Free fermions in disguise: an open chain of five spins with multi-spin terms

Each site has a spin ½ with Pauli matrices X, Y, Z, and a string is a product of these. Enclose the lowest eigenvalue E₀ of
  (a) H = −3X₁ − Z₁X₂ − 3Z₂X₃ − 2Z₂Z₃X₄ − 2Z₃Z₄X₅
  (b) H = −3X₁ − 2Z₁X₂ − 2Z₂X₃ − Z₂Z₃X₄ − 3Z₃Z₄X₅
  (c) H = −2X₁ − 2Z₁X₂ − 3Z₂X₃ − Z₂Z₃X₄ − 2Z₃Z₄X₅
  (d) H = −X₁ − Z₁X₂ − 2Z₂X₃ − 2Z₂Z₃X₄ − 2Z₃Z₄X₅

Bounds, including intermediate ones, are rounded outwards (lower ones down, upper ones up). Percentages come from the rounded numbers as printed.

(a) A sum Σ aP of mutually anticommuting strings squares to Σ a², so it is at least −√(Σ a²). Splitting the terms into such groups,
  −3X₁ − Z₁X₂ ≥ −√(9 + 1) = −√10
  −3Z₂X₃ − 2Z₂Z₃X₄ − 2Z₃Z₄X₅ ≥ −√(9 + 4 + 4) = −√17
and E₀ ≥ −√10 − √17 ≥ −7.2854.

Among earlier terms, the j-th anticommutes with just those from number k on, where k = 1, 2, 2, 3 for j = 2 to 5. As k never falls, the anticommutation graph is a unit interval graph, with no claw and no chordless cycle beyond triangles. By the theorem of Fendley and of Elman, Chapman and Flammia, the levels are then all the sums Σ ±ε, where the 1/ε² are the roots of Q(u), the sum over commuting subsets of terms of Π(−u·coefficient²). Let Qⱼ be Q for the first j terms. A subset either omits the j-th term or omits its neighbours. From Q₀ = 1,
  Q₁ = Q₀ − 9uQ₀ = 1 − 9u
  Q₂ = Q₁ − uQ₀ = 1 − 10u
  Q₃ = Q₂ − 9uQ₁ = 1 − 19u + 81u²
  Q₄ = Q₃ − 4uQ₁ = 1 − 23u + 117u²
  Q₅ = Q₄ − 4uQ₂ = 1 − 27u + 157u²
So x = ε² is a root of x² − 27x + 157:
  ε² = 27/2 − √101/2, so 2.911 < ε < 2.912
  ε² = 27/2 + √101/2, so 4.304 < ε < 4.305

Hence E₀ ≥ −2.912 − 4.305 = −7.217 and E₀ ≤ −7.215, with a gap of at least 5.822 to the next distinct level. Numerically (uncertified) E₀ ≈ −7.2153, so the first bound was 0.97% too low.

(b) Grouping the terms,
  −3X₁ − 2Z₁X₂ ≥ −√(9 + 4) = −√13
  −2Z₂X₃ − Z₂Z₃X₄ − 3Z₃Z₄X₅ ≥ −√(4 + 1 + 9) = −√14
and E₀ ≥ −√13 − √14 ≥ −7.3473.

From Q₀ = 1,
  Q₁ = Q₀ − 9uQ₀ = 1 − 9u
  Q₂ = Q₁ − 4uQ₀ = 1 − 13u
  Q₃ = Q₂ − 4uQ₁ = 1 − 17u + 36u²
  Q₄ = Q₃ − uQ₁ = 1 − 18u + 45u²
  Q₅ = Q₄ − 9uQ₂ = 1 − 27u + 162u²
So x = ε² is a root of x² − 27x + 162 = (x − 18)(x − 9):
  ε² = 18, so ε = 3√2
  ε² = 9, so ε = 3

Hence E₀ = −3 − 3√2 ≈ −7.2426, with a gap of at least 6 to the next distinct level. Numerically E₀ ≈ −7.2426, so the first bound was 1.4% too low.

(c) Grouping the terms,
  −2X₁ − 2Z₁X₂ ≥ −√(4 + 4) = −2√2
  −3Z₂X₃ − Z₂Z₃X₄ − 2Z₃Z₄X₅ ≥ −√(9 + 1 + 4) = −√14
and E₀ ≥ −2√2 − √14 ≥ −6.5701.

From Q₀ = 1,
  Q₁ = Q₀ − 4uQ₀ = 1 − 4u
  Q₂ = Q₁ − 4uQ₀ = 1 − 8u
  Q₃ = Q₂ − 9uQ₁ = 1 − 17u + 36u²
  Q₄ = Q₃ − uQ₁ = 1 − 18u + 40u²
  Q₅ = Q₄ − 4uQ₂ = 1 − 22u + 72u²
So x = ε² is a root of x² − 22x + 72 = (x − 18)(x − 4):
  ε² = 18, so ε = 3√2
  ε² = 4, so ε = 2

Hence E₀ = −2 − 3√2 ≈ −6.2426, with a gap of at least 4 to the next distinct level. Numerically E₀ ≈ −6.2426, so the first bound was 5.2% too low.

(d) Grouping the terms,
  −X₁ − Z₁X₂ ≥ −√(1 + 1) = −√2
  −2Z₂X₃ − 2Z₂Z₃X₄ − 2Z₃Z₄X₅ ≥ −√(4 + 4 + 4) = −2√3
and E₀ ≥ −√2 − 2√3 ≥ −4.8784.

From Q₀ = 1,
  Q₁ = Q₀ − uQ₀ = 1 − u
  Q₂ = Q₁ − uQ₀ = 1 − 2u
  Q₃ = Q₂ − 4uQ₁ = 1 − 6u + 4u²
  Q₄ = Q₃ − 4uQ₁ = 1 − 10u + 8u²
  Q₅ = Q₄ − 4uQ₂ = 1 − 14u + 16u²
So x = ε² is a root of x² − 14x + 16:
  ε² = 7 − √33, so 1.12 < ε < 1.121
  ε² = 7 + √33, so 3.569 < ε < 3.57

Hence E₀ ≥ −1.121 − 3.57 = −4.691 and E₀ ≤ −4.689, with a gap of at least 2.24 to the next distinct level. Numerically E₀ ≈ −4.6904, so the first bound was 4.0% too low.